Three bosons in a triple well, in one dimension

Three bosons (ħ = m = 1) move in the continuum on the whole line, in the potential v(x) = −6.5 exp(−(x + 3)²) − 6 exp(−x²) − 6 exp(−(x − 3)²). They have the Rydberg-dressed repulsion w(r) = 2/[1 + (r/2)⁶]. E is the lowest level, and E′ the second level.

Bounds, including those on v and orbital energies, are rounded outwards (lower ones down, upper ones up). Gaps come from the printed numbers.

Cutting the line at ±7 with Neumann conditions can only lower E, and v ≥ −0.001 outside. With one, two or three particles out there, their repulsion dropped and the rest bounded as below, the energy is at least −9.357 − 0.001 = −9.358, −4.895 − 2 × 0.001 = −4.897 or −3 × 0.001 = −0.003. So a lower bound for |x| < 7 holds on the whole line, up to −9.358.

Inside the cuts, orbitals 1 to 5 have energies of at least −4.895, −4.485, −4.455, −2.231, −1.992. Dropping w gives E ≥ −3 × 4.895 = −14.685.

A preliminary trial state gives E ≤ −13.29. Bazley's inequality w ≥ P[P(w + c)⁻¹P]⁻¹P − c holds for any projection P and shift c > 0. If P keeps the orbital products with energy under the cutoff −13.29 + 3c, all others stay at or above −13.29, and a finite matrix gives the bound. Projected singly, the pairs in the orbitals (1,1,1), even or odd under exchange, would trade means for harmonic means:
pair | number | ⟨w⟩ | 1/⟨1/(w + 0.5)⟩ − 0.5
(1,1) even | 3 | 1.979 | 1.967
First order is about −14.685 + 3 × 1.979 ≈ −8.748. The cutoff −11.79 keeps eleven states and gives −13.420. The best trial state's main configurations in the first eight orbitals have these uncertified weights.
orbitals | energy | in that matrix's lowest state | in the best trial state
(1,2,2) | −4.895 − 2 × 4.485 = −13.865 | 0.4612 | 0.4586
(1,3,3) | −4.895 − 2 × 4.455 = −13.805 | 0.4464 | 0.4361
(1,2,3) | −4.895 − 4.485 − 4.455 = −13.835 | 0.0880 | 0.0885
(1,2,5) | −4.895 − 4.485 − 1.992 = −11.372 | left out | 0.0032
(1,1,3) | −2 × 4.895 − 4.455 = −14.245 | 0.0017 | 0.0021
(2,2,4) | −2 × 4.485 − 2.231 = −11.201 | left out | 0.0017
(3,3,4) | −2 × 4.455 − 2.231 = −11.141 | left out | 0.0016
all others | – | 0.0027 | 0.0082

Rayleigh–Ritz with walls at ±7 gives upper bounds, and gaps are relative to w's effect, 1.39.
c | cutoff | Neumann states | lower | upper | gap | time
0.5 | −11.79 | 11 | −13.42 | −13.25 | 12% | 40 ms
1 | −10.29 | 29 | −13.313 | −13.284 | 2.1% | 40 ms
2 | −7.29 | 91 | −13.2978 | −13.2939 | 0.28% | 60 ms
3 | −4.29 | 228 | −13.29596 | −13.29524 | 0.052% | 80 ms
7 | 7.71 | 1540 | −13.295511 | −13.295494 | 0.0012% | 1.5 s
With fewer states, Neumann cuts at ±4 give −13.671 inside and −12.061 outside, and walls there give −12.962. Neumann cuts at ±5 give −13.298 inside and −9.478 outside, and walls there give −13.293. Altogether −13.295511 ≤ E ≤ −13.295494.

The same method encloses the other states.
state | bound without w (inside the cuts) | main orbitals and weight | lower | upper | minus E
second level | −14.275 | (1,1,3), 61% | −12.266368 | −12.266355 | [1.029126, 1.029156]
third level | −14.245 | (1,2,3), 45% | −11.841321 | −11.841306 | [1.454173, 1.454205]

Other repulsions give:
w | E | E′ − E
0.2/[1 + (r/2)⁶] | [−14.09244, −14.09242] | [0.03400, 0.03403]
0.5/[1 + (r/2)⁶] | [−13.76200, −13.76197] | [0.07297, 0.07307]
1/[1 + (r/2)⁶] | [−13.55667, −13.55642] | [0.29746, 0.29779]
3/[1 + (r/2)⁶] | [−13.0521, −13.0507] | [1.77558, 1.77716]